He⁺ in a slab of width 9, m = 2: a lower bound from the local energy, built term by term

An electron moves at distance r from a nucleus of charge 2 fixed at the origin. A hard wall confines it to −3 ≤ z ≤ 6. E is the lowest level with angular momentum 2 about the z axis. In atomic units
  H = −∇²/2 + V, with V = −2/r.
A large variational calculation gives E ≈ −0.192863 (computed). The task is to prove a lower bound without a basis set.

The configurations are |z| ≤ r with −3 ≤ z ≤ 6. The lowest state is unique and has no nodes beyond those that its symmetry forces, so it is χ times a function of r and z, where χ = (x + iy)². As ∇²χ = 0, ∇²(χf) = χΔf, where Δf = ∇²f + 2∇χ·∇f/χ. Then
  |∇r|² = 1, |∇z|² = 1, ∇r·∇z = z/r, Δr = 6/r, Δz = 0.

The local energy of φ = χ exp(−S) is
  W = Hφ/φ = V + ΔS/2 − |∇S|²/2.
For any state ψ of this form, integration by parts gives ⟨ψ|H − W|ψ⟩ = ∫|∇ψ − ψ∇φ/φ|²/2 ≥ 0, so E ≥ inf W (Barta's inequality). Here S must be finite inside the region. It may have cusps, but no kink across a surface, which would add a delta function to W. W is concave in the coefficients of S, so optimizing them is a convex problem with one constraint for each configuration, and only a few constraints are active. Adding a multiple of f to S changes W at the rate Δf/2 − ∇S·∇f. It can raise the best bound by at most its coefficient times the sum of these rates, weighted by the active constraints' Lagrange multipliers. Limits are for ε → 0⁺. Where W diverges, the constraint is that its leading coefficient is not negative, and the rates are those of that coefficient. The rates use the printed coefficients. Multipliers and optimized values are only computed. The multipliers add up to 1, apart from those where W diverges, and negligible ones are left out. “Proved” means that W ≥ the bound, with its denominators cleared, was verified rigorously for all configurations by Bernstein subdivision. Proved bounds are rounded down, and the gaps and their percentages come from the bounds and E as printed.

Start with S = αr + βz + γ ln(3 + z) + δ ln(6 − z), for which
  W = (3α − 2)/r − α²/2 − γ/(2(3 + z)²) − δ/(2(6 − z)²) − (β + γ/(3 + z) − δ/(6 − z))²/2 − αz(β + γ/(3 + z) − δ/(6 − z))/r.
With δ = 0, γ = 0, β = 0 and α = 0.667, E ≥ −0.223 is proved, which leaves a gap of 0.030 to the computed E.
At the optimum, the active constraints are:
  (1) r = 1/ε + 3, z = 3 (far away, at 90° to +z): W → −α²/2 − β²/2 − βγ/6 + βδ/3 − γ²/72 + γδ/18 − δ²/18 − γ/72 − δ/18, multiplier 0.371
  (2) r = 2.1, z = −2.1 (along −z): multiplier 0.31
  (3) r = 4.3, z = 4.3 (along +z): multiplier 0.31
  (4) r = 9, z = 5.7 (at 51° to +z): multiplier 0.005
  (5) r = 1/ε + 1.7, z = −1.7 (far away, at 90° to +z): W → −α²/2 − β²/2 − 10βγ/13 + 10βδ/77 − 50γ²/169 + 100γδ/1001 − 50δ²/5929 − 50γ/169 − 50δ/5929, multiplier 0.004
Constraint (1) lies on r = 1/ε + z, where
  W → −α²/2 − γ/(2(3 + z)²) − δ/(2(6 − z)²) − (β + γ/(3 + z) − δ/(6 − z))²/2.

Each new term comes from a scan of simple ones, with constants sized from the variational wave function. Every candidate in turn is added, with all the coefficients roughly optimized, and one is picked by how much of the gap it closes, with a penalty for a long Δf. The other candidates shown are sampled afterwards, favouring those that gain, but leaving out any that beat it or nearly tie. Pairs of the candidates shown are tried too, though some may be skipped. A pair is kept only if it looks clearly better than those tried that include the term picked and have no tiny coefficient. The search also tries dropping a term that it added earlier, or changing any constant in it. These tries are reported only when they are adopted.

Round 1. About 55 candidates are tried for a term ηf, including these:
  f = 1/(5 + r + z), Δf = −6/(r(5 + r + z)²) + 4/(5 + r + z)³ + 4z/(r(5 + r + z)³).
  f = ln(100 + r²), Δf = 14/(100 + r²) − 4r²/(100 + r²)².
  f = ln(10 + r²), Δf = 14/(10 + r²) − 4r²/(10 + r²)².
  f = z²/(10 + r²), Δf = 2/(10 + r²) − 22z²/(10 + r²)² + 8r²z²/(10 + r²)³.
With all the coefficients optimized again:
  f | rates at (1), (2), (3), (4), (5) | weighted sum | best η | bound
  1/(5 + r + z) | 0, −0.057, 0.0050, 0.0024, 0 | −0.016 | −3.7 | −0.2108
  ln(100 + r²) | 0, 0.039, 0.0080, −0.033, 0 | 0.014 | no gain (meaning under about 1% of what is left to gain)
  ln(10 + r²) | 0, 0.25, −0.0012, −0.075, 0 | 0.077 | no gain
  z²/(10 + r²) | 0, −0.27, −0.23, −0.024, 0 | −0.16 | −0.43 | −0.2141
Keep 1/(5 + r + z), so that S = αr + βz + γ ln(3 + z) + δ ln(6 − z) + η/(5 + r + z).
With η = −4, δ = 0, γ = −0.5, β = 0.027 and α = 0.64, E ≥ −0.2112 is proved, which leaves a gap of 0.018.
At the optimum, the active constraints are:
  (1) r = 4.1, z = −1.2 (at 107° to +z): multiplier 0.63
  (2) r = 4.4, z = 4.4 (along +z): multiplier 0.37
  (3) r = 6, z = 6 − ε (at the wall, along +z): ε²W → −δ²/2 − δ/2, multiplier 0.074
Constraint (2) lies on r = z, where
  W = (3α − 2)/z − γ/(2(3 + z)²) − 3η/(z(5 + 2z)²) + 4η/(5 + 2z)³ − δ/(2(6 − z)²) − (α + β + γ/(3 + z) − 2η/(5 + 2z)² − δ/(6 − z))²/2.

Round 2. About 55 candidates are tried for a term ζf, including these:
  f = z²/(5 + r)², Δf = 2/(5 + r)² − 20z²/(r(5 + r)³) + 6z²/(5 + r)⁴.
  f = r², Δf = 14. It makes ε²W → −2ζ² at r = 1/ε, z = 0, so ζ = 0.
  f = ln(30 + r² − z²), Δf = 12/(30 + r² − z²) − 4r²/(30 + r² − z²)² + 4z²/(30 + r² − z²)².
  f = z³, Δf = 6z.
With all the coefficients optimized again:
  f | rates at (1), (2), (3) | weighted sum | best ζ | bound
  z²/(5 + r)² | −0.00044, −0.068, 0 | −0.025 | −0.74 | −0.2065
  ln(30 + r² − z²) | 0.00096, 0.2, 0 | 0.075 | 0.41 | −0.2040
  z³ | −1.9, −24, 0 | −10 | −0.00027 | −0.2094
Keep ln(30 + r² − z²), so that S = αr + βz + γ ln(3 + z) + δ ln(6 − z) + η/(5 + r + z) + ζ ln(30 + r² − z²).
With ζ = 0.4, η = −5, δ = −0.33, γ = −0.67, β = 0.008 and α = 0.56, E ≥ −0.2045 is proved, which leaves a gap of 0.012.

So far, S = 0.56r + 0.008z − 0.67 ln(3 + z) − 0.33 ln(6 − z) − 5/(5 + r + z) + 0.4 ln(30 + r² − z²)
gives E ≥ −0.2045. The gap is 39% of the first one.

The search went further. Those steps are left out, as each gained little or was not proved, but they did lead to a better bound. The best one proved is E ≥ −0.2, which leaves a gap of 0.0071, and comes from
  S = 0.531r − 0.075z − 0.77 ln(3 + z) − 0.87 ln(6 − z) − 11/(5 + r + z) + 1.2 ln(30 + r² − z²) − 0.6 ln(10 + r²) − 0.001z³ − 1.5z/(10 + r²) + 0.4z²/(10 + r²).